Certified bond orders and spin densities of a complete bipartite graph of 2 and 5 sites in the Hubbard model

The seven sites have one orbital each, and the 10 bonds are 2–3, 1–3, 1–4, 1–5, 1–6, 1–7, 2–4, 2–5, 2–6 and 2–7. The Hamiltonian is H = −t Σ hᵢⱼ + Σ εᵢnᵢ + U Σ nᵢ↑nᵢ↓, where hᵢⱼ = Σσ (c†ᵢσ cⱼσ + h.c.) hops along a bond. Here t = 1 and U = 2, so energies are in units of t. The site energy εᵢ is −3 on sites 3, 4, 5, 6 and 7, and 0 elsewhere.

Consider the lowest state of this finite lattice model with seven electrons and total spin S = Sᶻ = 1/2, or the equal mixture if there are several. We bound its expectation values of six local operators X, such as h₁₃, Sᶻ₃, n₁↑n₁↓ and S₁·S₃. A bond's order is ⟨hᵢⱼ⟩/2.

Bounds are rounded outwards (lower ones down, upper ones up). Ratios and percentages come from the printed numbers.

The one-electron levels are −5, −3 (four times), 0 and 2, so seven free electrons leave an open shell, with five in the four orbitals at −3. A Lanczos vector of spin 1/2 over 1225 determinants shows that the lowest doublet has ⟨H⟩ ≤ −21.8713, against −21.8013 for the best determinant found, a correlation energy of 0.0700. So that doublet's ⟨X⟩ lies between the least and greatest values over all moments that obey its ceiling on ⟨H⟩, make ⟨A†B⟩ a positive semidefinite matrix, and have ⟨A†Z⟩ = 0 for Z = Σnᵢ − 7 and the total Sᶻ − 1/2 and S⁺. They are also invariant under the 240 permutations of the sites that preserve H. A and B run over 1, cᵢσ, nᵢ, nᵢ↑nᵢ↓, cᵢ↑cᵢ↓ and the spins Sᵢ and the families below, together with adjoints, spin-rotated images and i ↔ j.

level | added | moments | ⟨H⟩ ≥ | room under the ceiling | room/correlation energy | seconds for all X
1 | nᵢ↓cᵢ↑ on the 7 sites | 53 | −22.0991 | 0.2278 | 325% | 1.0
2 | Sᶻᵢcⱼ↑ + S⁻ᵢcⱼ↓ on the 10 bonds; Sᶻᵢcₖ↑ + S⁻ᵢcₖ↓ on the 11 pairs i, k two bonds apart | 120 | −21.8928 | 0.0215 | 31% | 3.1
3 | nᵢcⱼ↑ on the 10 bonds; c†ⱼ↓cᵢ↑cᵢ↓ on the 10 bonds; c†ᵢσ cⱼσ′ and cᵢσ cⱼσ′ on the 10 bonds | 221 | −21.8749 | 0.0036 | 5.1% | 9.2
4 | stationarity conditions, ⟨[H, A†B]⟩ = 0, true of any eigenstate, for A and B of the form cᵢ↑ or nᵢ↓cᵢ↑ | 221 | −21.8745 | 0.0032 | 4.6% | 8.9

Each end of each interval on ⟨X⟩ has its own verified certificate.

X | level 1 | level 2 | level 3 | level 4 | symmetry-averaged trial state
h₁₃ | [0.550, 0.633] | [0.582, 0.612] | [0.5911, 0.6031] | [0.5964, 0.5979] | 0.5973
Sᶻ₁ | [−0.078, 0.067] | [−0.019, 0.008] | [−0.0099, −0.0003] | [−0.0062, −0.0047] | −0.0054
Sᶻ₃ | [0.073, 0.131] | [0.096, 0.108] | [0.1001, 0.1040] | [0.1018, 0.1025] | 0.1022
n₁↑n₁↓ | [0.000, 0.075] | [0.014, 0.035] | [0.0189, 0.0272] | [0.0232, 0.0245] | 0.0237
n₃↑n₃↓ | [0.199, 0.307] | [0.265, 0.296] | [0.2755, 0.2881] | [0.2807, 0.2835] | 0.2823
S₁·S₃ | [−0.149, 0.005] | [−0.045, −0.032] | [−0.0401, −0.0358] | [−0.0385, −0.0374] | −0.0378

Level 3 proves that the spin density on site 1 is negative.

A worse trial state raises the ceiling. At level 3 the interval for h₁₃ then grows like this:

ceiling raised by | room | interval | width/√room
0 | 0.0036 | [0.5911, 0.6031] | 0.20
0.004 | 0.0076 | [0.5881, 0.6056] | 0.20
0.01 | 0.0136 | [0.5847, 0.6081] | 0.20
0.05 | 0.0536 | [0.5702, 0.6167] | 0.20

From the first row to the third, the width goes as the room to the power 0.50, near the ½ expected if the least energy at fixed ⟨X⟩ is quadratic in ⟨X⟩.